Building the Kantorovich potential of four electrons on 7 sites of a triangular lattice

A finite lattice model has four electrons, at most two per site. Along two unit vectors at 60°, the sites are A (4,0), B (3,1), C (4,1), D (2,2), E (3,2), F (0,3), G (1,3):

       A
      B C
     D E
  F G

The Coulomb pair energy 120/r is rounded to w = 120, 69, 60, 45, 40, 35, 33 at squared distances r² = 1, 3, 4, 7, 9, 12, 13. A pair on one site has w = 240. The mean occupations are ρ = A 0.4, B 0.8, C 0.6, D 0.8, E 0.8, F 0.2, G 0.4. A plan is a mixture of configurations (lists of occupied sites) with these means, and V is the least mean repulsion of any plan. No quantum state with these occupations has less.

The pair energies are
    A   B   C   D   E   F   G
A 240 120 120  60  69  33  40
B     240 120 120 120  45  60
C         240  69 120  35  45
D             240 120  69 120
E                 240  45  69
F                     240 120
G                         240

Given any potential u on the sites, call a configuration's repulsion minus its sum of u its net energy. If c is the lowest of the 161 net energies, averaging gives V ≥ c + Σ u_i ρ_i. Start from the Hartree potential Σ_j w_ij ρ_j, rounded: u = A 390, B 537, C 464, D 511, E 520, F 257, G 362. The lowest is BCDE, with c = 669 − 537 − 464 − 511 − 520 = −1363, so V ≥ −1363 + 1885 = 522.

If every lowest configuration has at most k electrons in a set S, but ρ(S) > k, raising u on S by δ gains δ(ρ(S) − k), until a fuller configuration ties. Each step scans many sets for an S with a large gain. It lists the configurations that are lowest, then one that ties with them soonest and its present net energy.
1. S = AFG has ρ = 1 but gets none from BCDE. ABDE has 1 there, at 609 − 390 − 537 − 511 − 520 = −1349, so δ = 14. Now u = (404, 537, 464, 511, 520, 271, 376), c = −1363, V ≥ 536.
2. S = F has ρ = 0.2 but gets none from ABDE, BCDE, BCEG. BCDF has 1 there, at 458 − 537 − 464 − 511 − 271 = −1325, so δ = 38. Now u = (404, 537, 464, 511, 520, 309, 376), c = −1363, V ≥ 543.6.
3. S = ACDEFG has ρ = 3.2 but gets 3 from ABDE, BCDE, BCDF, BCEG. ADEF has 4 there, at 396 − 404 − 511 − 520 − 309 = −1348, so δ = 15. Now u = (419, 537, 479, 526, 535, 324, 391), c = −1408, V ≥ 546.6.
4. S = DG has ρ = 1.2 but gets 1 from ABDE, ADEF, BCDE, BCDF, BCEG. BCDG has 2 there, at 534 − 537 − 479 − 526 − 391 = −1399, so δ = 9. Now u = (419, 537, 479, 535, 535, 324, 400), c = −1417, V ≥ 548.4.

The lowest configurations can now be mixed into ρ, and such a plan attains the bound:
probability | configuration | repulsion | sum of u
0.2 | ABDE | 120 + 60 + 69 + 120 + 120 + 120 = 609 | 2026
0.2 | ADEF | 60 + 69 + 33 + 120 + 69 + 45 = 396 | 1813
0.2 | BCDE | 120 + 120 + 120 + 69 + 120 + 120 = 669 | 2086
0.2 | BCDG | 120 + 120 + 60 + 69 + 45 + 120 = 534 | 1951
0.2 | BCEG | 120 + 120 + 60 + 120 + 45 + 69 = 534 | 1951
Hence V = 0.2·609 + 0.2·396 + 0.2·669 + 0.2·534 + 0.2·534 = 548.4, which is 394.36 below the mean field, ½Σ_ij w_ij ρ_i ρ_j = 942.76. Relative to that 394.36, the gap was 6.7% initially, 3.1% after step 1, 1.2% after step 2 and 0.46% after step 3.

Since c doesn't depend on ρ, the same u is a tangent bound for every other density:
charge moved | tangent bound | exact | an optimal plan
0.2 from E to G | 548.4 − 0.2·135 = 521.4 | 521.4 | 0.4 BCDG + 0.2 ABDE + 0.2 ADEF + 0.2 BCEG
0.2 from F to B | 548.4 + 0.2·213 = 591 | 591 | 0.4 ABDE + 0.2 BCDE + 0.2 BCDG + 0.2 BCEG
0.2 from G to C | 548.4 + 0.2·79 = 564.2 | 565.6 | 0.2 ABDE + 0.2 ACDE + 0.2 BCDE + 0.2 BCDF + 0.2 BCEG
0.4 from A to G | 548.4 − 0.4·19 = 540.8 | 547.8 | 0.2 BCDG + 0.2 BCEG + 0.2 BDEF + 0.2 BDEG + 0.2 CDEG